A wire network of nine cells at flux 1/10 per square

· · 1 · ·
· 2 3 3 4
5 3 3 6 ·
· 7 8 9 ·

Equal digits mark the unit squares of one cell, and thin wires follow the cells' outlines. With f = 1/10 flux quanta per square, bound the lowest eigenvalue λ of (−i d/ds − a)², where a is the vector potential along a wire and junctions are Kirchhoff. In a superconductor, λ sets the Little–Parks shift of Tc.

Bounds are rounded outwards (lower ones down, upper ones up). Percentages come from the printed bounds.

From the picture's lower left corner, the junctions are at A(2, 3), B(3, 3), C(4, 3), D(1, 2), E(4, 2), F(1, 1), G(2, 1), H(3, 1), I(4, 1), J(2, 0), K(3, 0). A ring of length P whose flux is δ from an integer costs at least (2πδ/P)². Share out each wire's kinetic energy among rings:

cells enclosed | wires | P | flux | level | share | share×level ≥
1 | AB AB′ | 4 | 1/10 | π²/400 | 7/10 | 0.0172
2 | AD AD′ | 4 | 1/10 | π²/400 | 3/5 | 0.0148
4 | CE CE′ | 4 | 1/10 | π²/400 | 7/10 | 0.0172
5 | DF DF′ | 4 | 1/10 | π²/400 | 7/10 | 0.0172
7 | FG FJ GJ | 4 | 1/10 | π²/400 | 2/5 | 0.0098
9 | HI HK IK | 4 | 1/10 | π²/400 | 3/10 | 0.0074
2, 3 | AB AD′ BC CE DF EH FG GH | 10 | 1/2 | π²/100 | 1/10 | 0.0098
6, 9 | EH EI HK IK | 6 | 1/5 | π²/225 | 3/10 | 0.0131
7, 8 | FG FJ GH HK JK | 6 | 1/5 | π²/225 | 1/10 | 0.0043
8, 9 | GH GJ HI IK JK | 6 | 1/5 | π²/225 | 3/10 | 0.0131
1, 3, 4 | AB′ AD BC CE′ DF EH FG GH | 14 | 3/5 | 4π²/1225 | 1/10 | 0.0032
1, 3, 7 | AB′ AD BC CE DF EH FJ GH GJ | 14 | 3/5 | 4π²/1225 | 1/10 | 0.0032
3, 4, 5 | AB AD BC CE′ DF′ EH FG GH | 14 | 3/5 | 4π²/1225 | 1/10 | 0.0032
3, 5, 6 | AB AD BC CE DF′ EI FG GH HI | 12 | 3/5 | π²/225 | 1/10 | 0.0043
6, 7, 8, 9 | EH EI FG FJ GH IK JK | 10 | 2/5 | 4π²/625 | 1/10 | 0.0063
1, 2, 3, 4, 5, 6, 7, 8 | AB′ AD′ BC CE′ DF′ EI FJ HI HK JK | 18 | 11/10 | π²/8100 | 1/10 | 0.0001

No wire's shares may exceed 1 in all, and each wire collects share×level from every ring through it. The phase θ is for later.

wire | cells beside it | ℓ | θ = 2πf∫x dy | share used | cost per probability
AB | 1, 3 | 1 | 0 | 1 | 0.0172 + 0.0098 + 0.0032 + 0.0043 = 0.0345
AB′ | 1 | 3 | −π/5 | 1 | 0.0172 + 0.0032 + 0.0032 + 0.0001 = 0.0237
AD | 2, 3 | 2 | −2π/5 | 1 | 0.0148 + 0.0032 + 0.0032 + 0.0032 + 0.0043 = 0.0287
AD′ | 2 | 2 | −π/5 | 4/5 | 0.0148 + 0.0098 + 0.0001 = 0.0247
BC | 3 | 1 | 0 | 3/5 | 0.0098 + 0.0032 + 0.0032 + 0.0032 + 0.0043 + 0.0001 = 0.0238
CE | 3, 4 | 1 | −4π/5 | 1 | 0.0172 + 0.0098 + 0.0032 + 0.0043 = 0.0345
CE′ | 4 | 3 | −π | 1 | 0.0172 + 0.0032 + 0.0032 + 0.0001 = 0.0237
DF | 3, 5 | 1 | −π/5 | 1 | 0.0172 + 0.0098 + 0.0032 + 0.0032 = 0.0334
DF′ | 5 | 3 | 0 | 1 | 0.0172 + 0.0032 + 0.0043 + 0.0001 = 0.0248
EH | 3, 6 | 2 | −3π/5 | 4/5 | 0.0098 + 0.0131 + 0.0032 + 0.0032 + 0.0032 + 0.0063 = 0.0388
EI | 6 | 1 | −4π/5 | 3/5 | 0.0131 + 0.0043 + 0.0063 + 0.0001 = 0.0238
FG | 3, 7 | 1 | 0 | 1 | 0.0098 + 0.0098 + 0.0043 + 0.0032 + 0.0032 + 0.0043 + 0.0063 = 0.0409
FJ | 7 | 2 | −π/5 | 4/5 | 0.0098 + 0.0043 + 0.0032 + 0.0063 + 0.0001 = 0.0237
GH | 3, 8 | 1 | 0 | 1 | 0.0098 + 0.0043 + 0.0131 + 0.0032 + 0.0032 + 0.0032 + 0.0043 + 0.0063 = 0.0474
GJ | 7, 8 | 1 | −2π/5 | 4/5 | 0.0098 + 0.0131 + 0.0032 = 0.0261
HI | 6, 9 | 1 | 0 | 4/5 | 0.0074 + 0.0131 + 0.0043 + 0.0001 = 0.0249
HK | 8, 9 | 1 | −3π/5 | 4/5 | 0.0074 + 0.0131 + 0.0043 + 0.0001 = 0.0249
IK | 9 | 2 | −4π/5 | 1 | 0.0074 + 0.0131 + 0.0131 + 0.0063 = 0.0399
JK | 8 | 1 | 0 | 3/5 | 0.0043 + 0.0131 + 0.0063 + 0.0001 = 0.0238

The cheapest wire bounds the whole, so λ ≥ 0.0237, set by AB′, CE′ and FJ. From above, London's trial state has constant modulus. If its phase winds (0, 0, 1, 0, 0, 0, 0, 0, 0) times around the cells, its loop currents 2πj obey Kirchhoff's equations, with lengths as resistances and winding − flux as the source:

4j₁ − j₃ = −1/10
4j₂ − 2j₃ = −1/10
−j₁ − 2j₂ + 10j₃ − j₄ − j₅ − 2j₆ − j₇ − j₈ = 1 − 2/5
−j₃ + 4j₄ = −1/10
−j₃ + 4j₅ = −1/10
−2j₃ + 4j₆ − j₉ = −1/10
−j₃ + 4j₇ − j₈ = −1/10
−j₃ − j₇ + 4j₈ − j₉ = −1/10
−j₆ − j₈ + 4j₉ = −1/10

Thus j ≈ (−0.01245, 0.00010, 0.05020, −0.01245, −0.01245, −0.00826, −0.01883, −0.02552, −0.03345), and Σj×(right side) ≈ 0.04245. Times 4π², over the total length 30, this gives λ ≤ 0.05587. The windings (0, 0, 0, 0, 0, 0, 0, 0, 0) give the next-lowest value, 0.1299.

Solving on each wire gives an exact count. The levels below k² number Σ⌊kℓ/π⌋ plus the negative pivots of the Hermitian matrix with diagonal Σ cot kℓ and off-diagonals −Σexp(iθ)/sin kℓ.

Here every kℓ is below π, so only the pivots count.

k | pivots, A to K | count
0.232 | 9.43, 6.23, 6.63, 5.97, 6.39, 5.91, 9.50, 12.2, 4.81, 5.56, 0.0035 | 0
0.2321 | 9.42, 6.23, 6.62, 5.97, 6.38, 5.91, 9.49, 12.2, 4.81, 5.55, −0.0032 | 1

The count gives 0.053824 ≤ λ ≤ 0.053871. The rings reach 44% of that upper bound, and London's exceeds it by 3.7%.

The three methods at this and other fields:

flux f | rings' bound, best shares | λ | London's bound | windings
1/16 | 0.0267 | 0.0496 to 0.0497 | 0.0508 | (0, 0, 0, 0, 0, 0, 0, 0, 0)
1/10 | 0.0254 | 0.053824 to 0.053871 | 0.0559 | (0, 0, 1, 0, 0, 0, 0, 0, 0)
1/8 | 0.0362 | 0.0567 to 0.0568 | 0.0589 | (0, 0, 1, 0, 0, 0, 0, 0, 0)
3/16 | 0.0559 | 0.119 to 0.120 | 0.138 | (0, 0, 1, 0, 0, 0, 0, 0, 0)
1/4 | 0.0719 | 0.191 to 0.192 | 0.236 | (0, 0, 2, 0, 0, 0, 0, 0, 0)
3/8 | 0.0835 | 0.349 to 0.350 | 0.422 | (0, 0, 2, 0, 0, 0, 0, 1, 0)
1/2 | 0.0892 | 0.482 to 0.483 | 0.573 | (0, 0, 2, 1, 1, 1, 0, 1, 0)